A lower bound from an effective Hamiltonian: 8 electrons in 6 orbitals of the molecule ClOC1=CC1

The molecule C₃H₃ClO (SMILES ClOC1=CC1, with its heavy atoms numbered from the left). Bond lengths in Å: C3–C4 1.31; C4–C5 1.50. We keep 8 electrons in 6 localized RHF/6-31G orbitals, and freeze the other 38. Filled in the mean field: 1 = sp(O), 2 = σ(C4–C5), 3 = p(O), 4 = π(C3–C4). Empty: 5 = π*(C3–C4), 6 = σ*(C4–C5).
H = Σ h_pq E_pq + ½ Σ (pq|rs) (E_pq E_rs − δ_qr E_ps), where E_pq = a†_p↑ a_q↑ + a†_p↓ a_q↓. It is defined by these rounded integrals, in millihartree, with h_pq = h_qp and (pq|rs) = (qp|rs) = (rs|pq). Any others are small, and are set to zero.
h11 = −3969, h22 = −2858, h33 = −3625, h44 = −2663, h55 = −2508, h66 = −2057, h12 = −3, h13 = 2, h14 = −25, h15 = 34, h16 = 12, h23 = 2, h24 = −4, h26 = −140, h34 = −95, h35 = 192, h36 = −3, h45 = −135, h46 = 4, h56 = −4
(11|11) = 909, (11|22) = 181, (11|33) = 720, (11|44) = 240, (11|55) = 297, (11|66) = 183, (22|22) = 636, (22|33) = 200, (22|44) = 399, (22|55) = 388, (22|66) = 598, (33|33) = 757, (33|44) = 267, (33|55) = 330, (33|66) = 201, (44|44) = 461, (44|55) = 465, (44|66) = 404, (55|55) = 497, (55|66) = 397, (66|66) = 607
(13|13) = 101, (15|15) = 11, (24|24) = 19, (25|25) = 16, (26|26) = 151, (34|34) = 7, (35|35) = 39, (45|45) = 137, (46|46) = 14, (56|56) = 14
(11|12) = −9, (11|15) = −26, (11|16) = −7, (11|26) = 5, (11|34) = 7, (11|35) = −116, (11|45) = 61, (22|12) = 6, (22|15) = 6, (22|26) = 6, (22|34) = −15, (22|35) = 37, (22|45) = −69, (22|46) = −4, (33|12) = −3, (33|14) = 3, (33|15) = −15, (33|16) = −5, (33|26) = 6, (33|34) = 13, (33|35) = −112, (33|45) = 72, (44|12) = 6, (44|15) = 6, (44|26) = 64, (44|35) = 41, (44|45) = −6, (55|12) = 6, (55|15) = 5, (55|26) = 64, (55|34) = 7, (55|35) = 33, (55|45) = 25, (66|12) = 6, (66|15) = 6, (66|26) = 8, (66|34) = −15, (66|35) = 38, (66|45) = −75, (66|46) = −4
(13|14) = −4, (13|15) = −29, (14|45) = 5, (15|35) = 6, (23|24) = −3, (23|25) = 3, (23|56) = 3, (24|25) = −16, (24|46) = 13, (24|56) = −14, (25|46) = −13, (25|56) = 14, (26|34) = −9, (26|35) = 11, (26|45) = −54, (34|45) = 28, (35|45) = −7, (36|56) = 3, (46|56) = −13

The aim is a lower bound on the lowest singlet level from a small matrix. The search is for the few configurations that have to be treated exactly. The exact low levels and their states were computed first, by diagonalization. No proof relies on them, but they were used to pose the problem, and help to choose where to start, which bounds to try or keep and when to stop. A ket such as |222ud0⟩ is the normalized, spin-adapted configuration with those occupations n1, n2, …, where u and d are single electrons that raise and lower the running spin by ½ (Condon–Shortley phases, creators in orbital order). Numbers are shown rounded, so 0.00 need not be exactly zero, and bounds are rounded outwards. Any number whose inputs aren't all shown comes from unrounded values, and a list of the lowest or largest may stop within a tie.

Setting up
E₁ ≤ E₂ ≤ … are the levels of H on the 105 singlet configurations of 8 electrons.
Measure energies from ⟨222200|H|222200⟩ = −15693. The mean field of |222200⟩, F_pq = h_pq + Σ_r n_r [(pq|rr) − ½(pr|rq)], has F11 = −879, F22 = −681, F33 = −602, F44 = −416, F55 = 249, F66 = 550, F14 = −19 and F34 = −91, with the rest at most 5 in size.
The lowest diagonal energies:
  |222200⟩ at 0
  ⟨222ud0|H|222ud0⟩ = F55 − F44 − (44|55) + 2(45|45) = 249 + 416 − 465 + 2·137 = 474 (π → π*)
  ⟨2u22d0|H|2u22d0⟩ = F55 − F22 − (22|55) + 2(25|25) = 249 + 681 − 388 + 2·16 = 574 (σ → π*)
  |222u0d⟩ at 590

Round 1
Gershgorin's theorem, with positive weights w, comes from a square (w_g c_f ± w_f c_g)² in the amplitudes of each two coupled configurations. Outside a chosen model space, it puts H above the diagonal matrix G_f = H_ff − R_f/w_f, with R_f = Σ |H_fg| w_g over the others outside. If the model space has m configurations, then by min-max level m + 1 is at least the lowest row G_f.
Take |222200⟩ as the model space. To reach a target t, start at w = 1 and keep raising each weight to the first whole number above R_f/(H_ff − t).
Take the target t = 240, the best for the fold below of ten that were tried, each raised by bisection as far as limited weights allow. Eight rows fall short, the worst needing 635/234 = 2.7 for |222ud0⟩, 535/350 = 1.5 for |222u0d⟩ and 888/359 = 2.5 for |22u2d0⟩. The weights settle at 7 for |222ud0⟩; 6 for |22u2d0⟩; 4 for |222020⟩; 3 for |222u0d⟩, |22ud20⟩ and |22u20d⟩; 2 for 13 more; 1 elsewhere. For example:
  |222ud0⟩: 474 − (70·6 to |22u2d0⟩ + 48·4 to |222020⟩ + 851 to 22 others)/7 = 265
Solving numerically puts the best energy e for the fold below near −84. For comparison, first take e = 0.
Let i and j run over a model space, and on the span of the other configurations let H be at least a diagonal matrix with entries b_f > e. Completing the square in their amplitudes folds them into the effective Hamiltonian M_ij = H_ij − Σ_f H_if H_fj/(b_f − e) (Löwdin's partitioning). As H − e has no more negative eigenvalues than M − e, and M falls as e rises, level k is at least the lesser of e and M's k-th eigenvalue.
Fold into |222200⟩, with b_f = G_f and e = 0. The largest terms:
  |222020⟩: coupling 137; H_ff = 702, b_f − e = 345
  |2u2udd⟩: coupling −71; H_ff = 1281, b_f − e = 504
  |2u2dud⟩: coupling 67; H_ff = 1029, b_f − e = 492
  |202202⟩: coupling 151; H_ff = 1615, b_f − e = 1022
Then:
  M11 = 0 − 137²/345 − 151²/1022 − 71²/504 − … = −100.8
So E₁ ≥ −100.8. As e falls from 0, M rises at the rate Σ H_1f²/(b_f − e)² = 0.23 at first, so the two meet below −101/1.23 = −82, rounded up.
Fold into |222200⟩, with b_f = G_f and e = −84. The largest terms:
  |222020⟩: coupling 137; H_ff = 702, b_f − e = 429
  |2u2udd⟩: coupling −71; H_ff = 1281, b_f − e = 588
  |2u2dud⟩: coupling 67; H_ff = 1029, b_f − e = 576
  |202202⟩: coupling 151; H_ff = 1615, b_f − e = 1106
Then:
  M11 = 0 − 137²/429 − 151²/1106 − 71²/588 − … = −85.0
So E₁ ≥ −85.
A configuration with the coupling v to M's eigenvector costs the bound v²/(b_f − e), against a second-order estimate of v²/(H_ff − e). Moving it into the model space should save about the difference, but moving in a low configuration may instead raise every b_f.
Candidates:
  |222ud0⟩: H_ff = 474, v = 4.2, cost 0.052, estimate 0.032
  |222020⟩: H_ff = 702, v = 137, cost 44, estimate 24
  |22u2d0⟩: H_ff = 599, v = 2.83, cost 0.022, estimate 0.012
  |2u2udd⟩: H_ff = 1281, v = −71, cost 8.6, estimate 3.7
  |202202⟩: H_ff = 1615, v = 151, cost 21, estimate 13
Moving in each pair, with a new scan of the targets for each:
  |222ud0⟩ and |222020⟩, with t = 390: E₁ ≥ −62.8
  |222ud0⟩ and |22u2d0⟩, with t = 400: E₁ ≥ −76.4
  |222ud0⟩ and |2u2udd⟩, with t = 370: E₁ ≥ −69.3
  |222ud0⟩ and |202202⟩, with t = 0.2 H_ff + 280: E₁ ≥ −70.4
  |222020⟩ and |22u2d0⟩, with t = 240: E₁ ≥ −60.6
  |222020⟩ and |2u2udd⟩, with t = 270: E₁ ≥ −55.1
  |222020⟩ and |202202⟩, with t = 0.6 H_ff − 140: E₁ ≥ −54.6
  |22u2d0⟩ and |2u2udd⟩, with t = 220: E₁ ≥ −69.8
  |22u2d0⟩ and |202202⟩, with t = 0.3 H_ff + 190: E₁ ≥ −70.8
  |2u2udd⟩ and |202202⟩, with t = 0.4 H_ff + 50: E₁ ≥ −72.0

Round 2
Take |222200⟩, |222020⟩ and |202202⟩ as the model space.
Take the target t = 0.6 H_ff − 140. 20 rows fall short, the worst needing 587/330 = 1.8 for |222ud0⟩, 848/380 = 2.2 for |22u2d0⟩ and 950/520 = 1.8 for |22u20d⟩. The weights settle at 32 for |22u2d0⟩; 27 for |22u20d⟩; 25 for |222ud0⟩; 22 for |22udud⟩; 20 for |222u0d⟩ and |22uudd⟩; 19 for |22ud20⟩; 2 to 17 for 93 more; 1 elsewhere. For example:
  |22u2d0⟩: 599 − (208·16 to |220220⟩ + 151·12 to |20u2d2⟩ + 6998 to 22 others)/32 = 220
Fold into |222200⟩, |222020⟩ and |202202⟩, with b_f = 0.6 H_ff − 140 and e = −54.6. The largest terms:
  |222ud0⟩: couplings 4.2, 48, 0; H_ff = 474, b_f − e = 199
  |22ud20⟩: couplings 9.9, −99, 0; H_ff = 873, b_f − e = 438
  |2u2udd⟩: couplings −71, −94, −94; H_ff = 1281, b_f − e = 683
  |2u2dud⟩: couplings 67, 26, 26; H_ff = 1029, b_f − e = 532
  |202022⟩: couplings 0, 151, 137; H_ff = 2327, b_f − e = 1311
Then:
  M11 = 0 − 67²/532 − 71²/683 − 39²/943 − … = −19.5
  M22 = 702 − 99²/438 − 151²/1311 − 94²/683 − … = 628.2
  M33 = 1615 − 137²/1311 − 94²/683 − 26²/532 − … = 1583.9
  M23 = 0 − 151·137/1311 − 94·94/683 − 26·26/532 + … = −30.5
  M13 = 151 − 71·94/683 − 67·26/532 − 19·19/789 + … = 136.8
M's lower triangle:
  |222200⟩: −19.5
  |222020⟩: 124.6, 628.2
  |202202⟩: 136.8, −30.5, 1583.9
Its eigenvalues are −54.6, 651.3 and 1595.9. So E₁ ≥ −54.6.
The eigenvector for E₁ is (0.98, −0.18, −0.09). Candidates:
  |222ud0⟩: H_ff = 474, v = −4.6, cost 0.11, estimate 0.040
  |22u2d0⟩: H_ff = 599, v = 10, cost 0.37, estimate 0.15
  |22ud20⟩: H_ff = 873, v = 27.8, cost 1.8, estimate 0.83
  |2u2udd⟩: H_ff = 1281, v = −45, cost 2.9, estimate 1.5
  |2u2dud⟩: H_ff = 1029, v = 59, cost 6.5, estimate 3.2
Moving in each pair, with a new scan of the targets for each:
  |222ud0⟩ and |22u2d0⟩, with t = 280: E₁ ≥ −53.07
  |222ud0⟩ and |22ud20⟩, with t = 390: E₁ ≥ −51.72
  |222ud0⟩ and |2u2udd⟩, with t = 390: E₁ ≥ −50.88
  |222ud0⟩ and |2u2dud⟩, with t = 390: E₁ ≥ −49.59
  |22u2d0⟩ and |22ud20⟩, with t = 260: E₁ ≥ −52.42
  |22u2d0⟩ and |2u2udd⟩, with t = 240: E₁ ≥ −49.36
  |22u2d0⟩ and |2u2dud⟩, with t = 240: E₁ ≥ −48.70
  |22ud20⟩ and |2u2udd⟩, with t = 310: E₁ ≥ −49.72
  |22ud20⟩ and |2u2dud⟩, with t = 0.6 H_ff − 130: E₁ ≥ −49.58
  |2u2udd⟩ and |2u2dud⟩, with t = 280: E₁ ≥ −49.63

Round 3
Take |222200⟩, |222020⟩, |202202⟩, |22u2d0⟩ and |2u2dud⟩ as the model space.
Take the target t = 240. Four rows fall short, the worst needing 515/234 = 2.2 for |222ud0⟩, 535/350 = 1.5 for |222u0d⟩ and 946/711 = 1.3 for |22u20d⟩. The weights settle at 3 for |222ud0⟩, |222u0d⟩ and |22u20d⟩; 2 for |2u22d0⟩, |u222d0⟩, |22ud20⟩, |2220ud⟩, |2u220d⟩, |22udud⟩ and |22uudd⟩; 1 elsewhere. For example:
  |222ud0⟩: 474 − (94·2 to |2u220d⟩ + 151 to |202ud2⟩ + 344 to 19 others)/3 = 246
Fold into |222200⟩, |222020⟩, |202202⟩, |22u2d0⟩ and |2u2dud⟩, with b_f = G_f and e = −48.7. The largest terms:
  |222ud0⟩: couplings 4.2, 48, 0, 70, −2.8; H_ff = 474, b_f − e = 295
  |22ud20⟩: couplings 9.9, −99, 0, 44, 3.5; H_ff = 873, b_f − e = 570
  |220220⟩: couplings 39, 7, 0, 208, 0; H_ff = 1714, b_f − e = 1006
  |2u2udd⟩: couplings −71, −94, −94, 11, −223; H_ff = 1281, b_f − e = 926
  |202022⟩: couplings 0, 151, 137, 0, 67; H_ff = 2327, b_f − e = 2018
  |20u2d2⟩: couplings 0, 0, 5.7, 151, −6.4; H_ff = 2232, b_f − e = 1473
Then:
  M11 = 0 − 71²/926 − 39²/1006 − 19²/517 − … = −8.96
  M22 = 702 − 99²/570 − 151²/2018 − 94²/926 − … = 653.75
  M33 = 1615 − 94²/926 − 137²/2018 − 19²/517 − … = 1593.72
  M44 = 599 − 208²/1006 − 70²/295 − 151²/1473 − … = 502.32
  M35 = 26 − 94·223/926 − 137·67/2018 + 5·77.5/714 + … = −0.44
M's lower triangle:
  |222200⟩: −8.96
  |222020⟩: 130.08, 653.75
  |202202⟩: 142.54, −20.19, 1593.72
  |22u2d0⟩: −9.48, −42.18, −2.20, 502.32
  |2u2dud⟩: 51.22, −0.42, −0.44, 3.35, 962.267
Its eigenvalues are −48.69, 492.23, 688.11, 965.03 and 1606.41. So E₁ ≥ −48.7.

A trial state for E₁
Let ψ be the normalized lowest state in a trial space of selected configurations, with the mean μ (an upper bound), the residual r = (H − μ)ψ and the variance σ² = |r|². Select |222200⟩, |222020⟩, |202202⟩, |22u2d0⟩ and |2u2dud⟩. Then μ = −42.48 and σ² = 5770. Here ψ = 0.98|222200⟩ − 0.18|222020⟩ − 0.09|202202⟩ − 0.05|2u2dud⟩ − 0.02|22u2d0⟩.
The largest |r| are 43 on |202022⟩, 34 on |220220⟩ and 32 on |2u2udd⟩. Totals above each cut:
  above 30: three configurations, gain 2.2, share 69%
  above 20: four configurations, gain 3.0, share 82%
  above 10: nine configurations, gain 3.5, share 95%
  above 5: 13 configurations, gain 3.7, share 98%
Here the gains are second-order estimates, and the shares are parts of |r|². Add all above 10, which takes the trial space from five to 14 configurations. Then μ = −46.197 and σ² = 445.

Result
So E₁ lies in [−48.7, −46.1], a window of 2.6. Diagonalization gives E₁ = −46.528 and E₂ = 390 (computed).